Slowest relaxation of a stirred mixture of 4 species

N particles react by
A + B ⇌ A + C, k = 1 forward, 1 back
A + D ⇌ 2B, k = 1 forward, 2 back
A + D ⇌ B + C, k = 2 forward, 4 back
B + D ⇌ C + D, k = 1 forward, 1 back
at rates k·nn′/N, or k·n(n − 1)/N for like reactants. Bound the master equation's least nonzero decay rate Δ, over all compositions, as N → ∞.

All bounds are rounded outwards (lower ones down, upper ones up). The percentage width comes from the printed bounds.

Write dp/dt = −Hp/N. Detailed balance holds at A:B:C:D = 2:1:1:1, so H is similar to a sum of positive terms hᵢⱼ, one for each pair of particles. It conserves n(B) + n(C) + 2n(D). Two particles: H = [[1,−1], [−1,1]] on AB,AC; H = [[3,−4,−4], [−1,4,0], [−2,0,4]] on AD,BB,BC; H = [[1,−1], [−1,1]] on BD,CD; and H = 0 on any other pair. So a pair term has norm 7.

Upper bounds. The fractions obey a′ = −3ad + 2b² + 4bc, b′ = −ab + ac + 4ad − 4b² − 4bc − bd + cd, c′ = ab − ac + 2ad − 4bc + bd − cd, d′ = −3ad + 2b² + 4bc. Near an equilibrium, linear observables are eigenfunctions up to an error of order 1/√N, so each nonzero eigenvalue x of the linearized dynamics is at least Δ. Among the species present, its matrix is minus the Jacobian. For absent species it is instead minus the rate matrix of one such particle in that background, which counts as lost when a reaction leaves two of them. A search for equilibria with low x gave these examples. By composition A:B:C:D,
1:0:0:0 has [[0,0,0,0], [0,1,−1,0], [0,−1,1,0], [0,0,0,3]], x²(x − 2)(x − 3) = 0, so Δ ≤ 2.
0:0:1:0 has [[1,0,0,0], [0,4,0,0], [0,0,0,0], [0,0,0,1]], x(x − 1)²(x − 4) = 0, so Δ ≤ 1.
0:0:0:1 has [[3,0,0,0], [0,1,−1,0], [0,−1,1,0], [0,0,0,0]], x²(x − 2)(x − 3) = 0, so Δ ≤ 2.
8:6:6:9 has [[27,−48,−24,24], [−36,89,7,−32], [−18,7,41,−16], [27,−48,−24,24]]/29, x²(841x² − 5249x + 6150) = 0, so Δ ≤ 1.564.
2:1:1:1 has [[3,−8,−4,6], [−4,15,1,−8], [−2,1,7,−4], [3,−8,−4,6]]/5, x²(25x² − 155x + 182) = 0, so Δ ≤ (31 − √233)/10 ≤ 1.574.
1:1:1:2 has [[6,−8,−4,3], [−8,15,1,−4], [−4,1,7,−2], [6,−8,−4,3]]/5, x²(25x² − 155x + 182) = 0, so Δ ≤ (31 − √233)/10 ≤ 1.574.

Lower bounds. H² sums products of pair terms that coincide (≥ 0), share one particle (T) or are disjoint (R ≥ 0). If T + tR ≥ κH for n particles and some fixed t, averaging over the n-subsets of N particles gives T + tR(n − 3)/(N − 3) ≥ κH(N − 2)/(n − 2). For large N the left side is at most H², so Δ ≥ κ/(n − 2). For n = 3, κ is the least generalized eigenvalue away from the zero mode. On the classes of connected states on which H acts, leaving out repeated spectra:
AAB,AAC: H = [[2,−2], [−2,2]], T = [[4,−4], [−4,4]], κ = 2
AAD,ABB,ABC,ACC: H = [[6,−4,−4,0], [−2,6,−1,0], [−4,−2,6,−2], [0,0,−1,2]], T = [[18,−12,−16,8], [−6,22,−6,2], [−16,−12,28,−12], [4,2,−6,2]], 7κ³ − 55κ² + 94κ + 40 = 0, κ = −0.3505
ABD,ACD,BBB,BBC,BCC: H = [[5,−2,−12,−8,0], [−2,5,0,−4,−8], [−1,0,12,0,0], [−2,−1,0,12,0], [0,−2,0,0,8]], T = [[32,−8,−120,−72,16], [−8,24,24,−24,−48], [−10,2,96,0,0], [−18,−6,0,96,0], [4,−12,0,0,32]], (κ − 8)(2κ³ − 29κ² + 114κ − 96) = 0, κ = 1.154
That proves nothing.
For n = 4, t = 1, κ is the least generalized eigenvalue away from the zero mode. On the classes of connected states on which H acts, leaving out repeated spectra:
AAAB,AAAC: H = [[3,−3], [−3,3]], T + R = [[12,−12], [−12,12]], κ = 4
AAAD,AABB,AABC,AACC: H = [[9,−4,−4,0], [−3,8,−2,0], [−6,−4,8,−4], [0,0,−2,4]], T + R = [[54,−24,−32,16], [−18,56,−20,8], [−48,−40,72,−40], [12,8,−20,16]], 5κ³ − 86κ² + 420κ − 472 = 0, κ = 1.598
AABD,AACD,ABBB,ABBC,ABCC,ACCC: H = [[9,−3,−12,−8,0,0], [−3,9,0,−4,−8,0], [−2,0,15,−1,0,0], [−4,−2,−3,15,−2,0], [0,−4,0,−2,11,−3], [0,0,0,0,−1,3]], T + R = [[98,−32,−180,−112,40,0], [−32,82,48,−28,−96,24], [−30,8,186,−20,2,0], [−56,−14,−60,198,−40,6], [20,−48,6,−40,106,−36], [0,4,0,2,−12,6]], 212κ⁵ − 8809κ⁴ + 132045κ³ − 840622κ² + 1961828κ − 645360 = 0, κ = 0.3903
the 8 states connected to AADD: κ = 1.433
So Δ ≥ 0.195.

Lower bounds on Δ as n grows. Knabe's version uses only the n-particle gap ε and the pair term's norm, and the other columns are κ/(n − 2):
n | largest matrix | gap ε of H ≥ | Knabe (ε − 7)/(n − 2) | t = 0 | t = 1 | t = 100 | seconds
3 | 5 | 2.175 | none | fails (≈ −0.35) | fails (≈ −0.35) | fails (≈ −0.35) | 0.02
4 | 8 | 2.788 | none | 0.109 | 0.195 | 0.498 | 0.05
5 | 11 | 3.568 | none | 0.264 | 0.400 | 0.799 | 0.07
7 | 19 | 5.473 | none | 0.394 | 0.638 | 0.978 | 0.1
10 | 35 | 8.599 | 0.199 | 0.455 | 0.806 | 0.9952 | 0.2
15 | 71 | 13.67 | 0.513 | 0.480 | 0.892 | 0.9973 | 0.4
25 | 181 | 23.71 | 0.726 | 0.501 | 0.942 | 0.9985 | 2

So 0.9985 ≤ Δ ≤ 1, a width of 0.15% of the upper bound. A worst state (uncertified) at n = 25, t = 100 has mean composition 4:≈0:96:≈0%, against 0:0:100:0% for the best equilibrium above.